A ladder of bounds on the lowest ¹Σg⁺, ³Σu⁺ and ¹Σu⁺ levels of B₃¹³⁺ (line, R = 1 bohr)

Two electrons move in the continuum around fixed nuclei: B(1), B(2) and B(3) lie on a line in that order, with spacing R, where R = 1. In atomic units Ĥ = h₁ + h₂ + 1/r₁₂, with h = −∇²/2 − 5/r_B(1) − 5/r_B(2) − 5/r_B(3). Energies omit the nuclear repulsion, 2·25/1 + 25/2 = 62.5. The point group is D∞h, of whose rotations about the z axis only multiples of 45° are used to sort the states. In each of the sectors ¹Σg⁺ (totally symmetric), ³Σu⁺ (transforming like z) and ¹Σu⁺, the levels are E₀ ≤ E₁ ≤ …, with each multiplet counted once. Enclose E₀.

Bounds are rounded outwards (lower ones and ρ down, upper ones up). Percentage gaps come from the printed numbers.

The simplest bound unites the centres. With the hydrogen-like g_A = −∇²/2 − 15/r_A, h = (1/3)g_B(1) + (1/3)g_B(2) + (1/3)g_B(3), so dropping the repulsion and filling each g's shells gives at least −225 for singlets (1s²) and −140.625 for triplets (1s 2s). The states of h below −5.65 are counted by the eigenvalues above 1 of its Birman–Schwinger kernel. Expanding that in 1950 Sturmians, with a bound on the rest, shows that eigenvalue number 25 is at most 0.972, so there are only 24: 6×σg + 4×σu + 3×πu + 2×πg + δg + δu. Gaussian orbitals |i⟩ approximate those, and πg + 2×πu + 3×σg + 3×σu more allow for correlation. Bounds on their residuals prove h ≥ Σ eᵢ|i⟩⟨i| − 5.65(1 − P), where P projects on all 36. These are the main ones used below, with their radius about the centre of charge, their mean inverse distance from each kind of centre (which shows where they sit) and their e:

orbital | √⟨r²⟩ | ⟨1/r_B(1)⟩ | ⟨1/r_B(2)⟩ | e
1σg | 0.417 | 1.10 | 4.69 | −22.651
1σu | 1.01 | 2.71 | 1.06 | −20.152
2σg | 0.999 | 2.68 | 1.44 | −19.796
2σu | 0.82 | 1.35 | 1.69 | −11.512

¹Σg⁺ has 9·10/2 (σg⊗σg) + 7·8/2 (σu⊗σu) + 5·6/2 (πu⊗πu) + 3·4/2 (πg⊗πg) + 1·2/2 (δg⊗δg) + 1·2/2 (δu⊗δu) = 96 configurations. ³Σu⁺ has 9·7 (σg⊗σu) + 5·3 (πu⊗πg) + 1·1 (δg⊗δu) = 79 configurations. ¹Σu⁺ has 9·7 (σg⊗σu) + 5·3 (πu⊗πg) + 1·1 (δg⊗δu) = 79 configurations. Without repulsion a configuration has its bare energy, the sum of its e. A state with an electron outside P is only known to lie above −22.651 − 5.65 = −28.301, a ceiling on every bound from these orbitals. Bazley's projection restores part of the repulsion: by Cauchy–Schwarz, 1/r₁₂ is at least the operator that is (Q r₁₂ Q)⁻¹ on a set Q of configurations and 0 elsewhere, so that replacement lowers every level.

Alone in Q, a configuration is lifted by 1/⟨r₁₂⟩, which is less than its true ⟨1/r₁₂⟩, while the others stay at their bare energies. The lowest few are:

sector | configuration | bare | ⟨r₁₂⟩ | bare + 1/⟨r₁₂⟩ | ⟨1/r₁₂⟩
¹Σg⁺ | (1σg)² | −22.651 − 22.651 = −45.302 | 0.5107 | −43.34 | 2.84
¹Σg⁺ | 1σg 2σg | −22.651 − 19.796 = −42.447 | 0.9857 | −41.43 | 1.48
¹Σg⁺ | (1σu)² | −20.152 − 20.152 = −40.304 | 1.193 | −39.47 | 1.80
¹Σg⁺ | (2σg)² | −19.796 − 19.796 = −39.592 | 1.183 | −38.75 | 1.76
³Σu⁺ | 1σg 1σu | −22.651 − 20.152 = −42.803 | 1.111 | −41.90 | 0.996
³Σu⁺ | 1σu 2σg | −20.152 − 19.796 = −39.948 | 1.881 | −39.42 | 0.578
³Σu⁺ | 1σg 2σu | −22.651 − 11.512 = −34.163 | 0.8614 | −33.00 | 1.40
³Σu⁺ | 2σg 2σu | −19.796 − 11.512 = −31.308 | 1.207 | −30.48 | 1.10
¹Σu⁺ | 1σg 1σu | −22.651 − 20.152 = −42.803 | 0.9738 | −41.78 | 1.23
¹Σu⁺ | 1σu 2σg | −20.152 − 19.796 = −39.948 | 0.4962 | −37.93 | 2.96
¹Σu⁺ | 1σg 2σu | −22.651 − 11.512 = −34.163 | 0.7956 | −32.91 | 1.76
¹Σu⁺ | 2σg 2σu | −19.796 − 11.512 = −31.308 | 1.100 | −30.40 | 1.37

With Q made of all configurations of the lowest orbitals (17 s in all), each sector's first two levels are bounded as follows:

orbitals | size of Q in ¹Σg⁺ | E₀ ≥ | E₁ ≥ | size of Q in ³Σu⁺ | E₀ ≥ | E₁ ≥ | size of Q in ¹Σu⁺ | E₀ ≥ | E₁ ≥
1 | 1 | −43.345 | −42.447 | 0 | −42.803 | −39.948 | 0 | −42.803 | −39.948
2 | 2 | −43.333 | −42.447 | 1 | −41.903 | −39.948 | 1 | −41.777 | −39.948
3 | 4 | −43.248 | −41.181 | 2 | −41.881 | −39.393 | 2 | −41.745 | −37.760
5 | 5 | −43.238 | −41.180 | 2 | −41.881 | −39.393 | 2 | −41.745 | −37.760
7 | 10 | −43.172 | −41.126 | 6 | −41.854 | −39.374 | 6 | −41.710 | −37.682
11 | 18 | −43.168 | −41.096 | 13 | −41.848 | −39.371 | 13 | −41.697 | −37.640
18 | 29 | −43.157 | −41.082 | 18 | −41.847 | −39.371 | 18 | −41.697 | −37.604
24 | 42 | −43.144 | −41.078 | 31 | −41.844 | −39.370 | 31 | −41.692 | −37.595
30 | 61 | −43.121 | −41.032 | 48 | −41.837 | −39.367 | 48 | −41.679 | −37.532
36 | 96 | −43.015 | −40.959 | 79 | −41.829 | −39.365 | 79 | −41.668 | −37.357

For a normalized ψ of K symmetrized correlated Gaussians, λ = ⟨Ĥ⟩ is an upper bound and r = (Ĥ − λ)ψ is the residual. If λ < ρ ≤ E₁, then (Ĥ − E₀)(Ĥ − ρ) ≥ 0, which gives Temple's E₀ ≥ λ − ‖r‖²/(ρ − λ). Even with half its kinetic energy, h is certified to stay above −42. So with T the electrons' kinetic energy and any s > 0, Ĥ + c ≥ (T + s)/2 for c = 84 + s/2. Dividing the product by Ĥ + c discounts the residual's short wavelengths, and gives the weighted bound E₀ ≥ λ − μ(ρ + c)/(ρ − λ) for a certified μ ≥ 2⟨r|(T + s)⁻¹|r⟩. Both norms are rounded up far enough to cover the rounding of λ.

¹Σg⁺ has ρ = −40.96, s = 20 and c = 94:

K | λ | ‖r‖² | μ | Temple's bound | weighted bound | seconds
4 | −42.137 | 226 | 0.792 | −234.2 | −77.828 | 0.1
8 | −42.626 | 193 | 0.379 | −158.5 | −54.693 | 0.3
16 | −42.813 | 119 | 0.110 | −107.1 | −45.962 | 0.6
32 | −42.856 | 62.5 | 0.0182 | −75.9 | −43.366 | 1.5
64 | −42.8634 | 25.8 | 0.00173 | −56.5 | −42.9117 | 3.7
128 | −42.86405 | 9.44 | 0.000122 | −47.83 | −42.86745 | 11
256 | −42.864094 | 3.19 | 1.15×10⁻⁵ | −44.54 | −42.864415 | 42

In the last row ρ − λ = 1.904094, so the weighted bound subtracts 1.15×10⁻⁵·53.04/1.904094 ≤ 0.000321.

³Σu⁺ has ρ = −39.37, s = 20 and c = 94:

K | λ | ‖r‖² | μ | Temple's bound | weighted bound | seconds
4 | −41.084 | 333 | 1.24 | −235.4 | −80.607 | 0.1
8 | −41.622 | 242 | 0.392 | −149.1 | −51.132 | 0.2
16 | −41.777 | 128 | 0.0781 | −95.0 | −43.550 | 0.5
32 | −41.811 | 57.5 | 0.00909 | −65.4 | −42.015 | 1.2
64 | −41.8153 | 23.4 | 0.000854 | −51.39 | −41.8344 | 3.4
128 | −41.81562 | 7.44 | 6.24×10⁻⁵ | −44.86 | −41.81702 | 11
256 | −41.815647 | 3.15 | 9.87×10⁻⁶ | −43.11 | −41.815868 | 41

In the last row ρ − λ = 2.445647, so the weighted bound subtracts 9.87×10⁻⁶·54.63/2.445647 ≤ 0.000221.

¹Σu⁺ has ρ = −37.36, s = 20 and c = 94:

K | λ | ‖r‖² | μ | Temple's bound | weighted bound | seconds
4 | −41.038 | 311 | 1.08 | −125.6 | −57.670 | 0.1
8 | −41.501 | 211 | 0.281 | −92.5 | −45.345 | 0.2
16 | −41.618 | 110 | 0.0585 | −67.5 | −42.397 | 0.5
32 | −41.642 | 48.6 | 0.00822 | −53.0 | −41.751 | 1.0
64 | −41.6454 | 20.4 | 0.000838 | −46.41 | −41.6565 | 3.1
128 | −41.645752 | 7.39 | 6.56×10⁻⁵ | −43.38 | −41.646619 | 11
256 | −41.6457732 | 2.92 | 7.43×10⁻⁶ | −42.328 | −41.6458714 | 41

In the last row ρ − λ = 4.2857732, so the weighted bound subtracts 7.43×10⁻⁶·56.64/4.2857732 ≤ 0.0000982.

Here are the lower bounds together. In brackets is each one's gap to the best upper bound, relative to the ionization energy (the ion's ground energy, from a separate trial function, less this level's upper bound: −22.646 + 42.864 = 20.218 for ¹Σg⁺, −22.646 + 41.815 = 19.169 for ³Σu⁺, −22.646 + 41.645 = 18.999 for ¹Σu⁺).

method | ¹Σg⁺ | ³Σu⁺ | ¹Σu⁺
united centres | −225 (901%) | −140.625 (515%) | −225 (965%)
bare | −45.302 (12%) | −42.803 (5.2%) | −42.803 (6.1%)
Bazley, one configuration | −43.345 (2.4%) | −41.903 (0.46%) | −41.777 (0.69%)
Bazley, 36 orbitals | −43.015 (0.75%) | −41.829 (0.070%) | −41.668 (0.12%)
Temple | −44.54 (8.3%) | −43.11 (6.8%) | −42.328 (3.6%)
weighted | −42.864415 (0.0016%) | −41.815868 (0.0012%) | −41.6458714 (0.00052%)
E₀ ∈ | [−42.864415, −42.864094] | [−41.815868, −41.815647] | [−41.6458714, −41.6457732]

³Σu⁺ − ¹Σg⁺ is in [1.048226, 1.048768], and the first row whose bound on ³Σu⁺ proves that order is "bare". ¹Σu⁺ − ¹Σg⁺ is in [1.2182226, 1.2186418], and the first row whose bound on ¹Σu⁺ proves that order is "bare". Adding 62.5 for the centres puts ¹Σg⁺ above 19.635, at least 44.635 above separated ground-state B⁴⁺ + B⁴⁺ + B⁵⁺ (−25/2 − 25/2 = −25). Adding 62.5 for the centres puts ³Σu⁺ above 20.684, at least 45.684 above separated ground-state B⁴⁺ + B⁴⁺ + B⁵⁺. The lowest triplet is ³Σu⁺, as the same methods give ³Σg⁺ ≥ −41.433, ³Πu ≥ −33.222, ³Πg ≥ −31.510 and at least −29.583 in every other sector. The last trial functions have these means, which are not bounds (Σ runs over the electrons, and equivalent centres are averaged):

state | kinetic energy | r₁₂ | 1/r₁₂ | Σ1/r_B(1) | Σ1/r_B(2)
¹Σg⁺ | 20.972 | 0.756 | 1.955 | 2.802 | 7.555
³Σu⁺ | 23.869 | 1.16 | 0.961 | 3.878 | 5.572
¹Σu⁺ | 24.627 | 1.02 | 1.098 | 3.761 | 5.953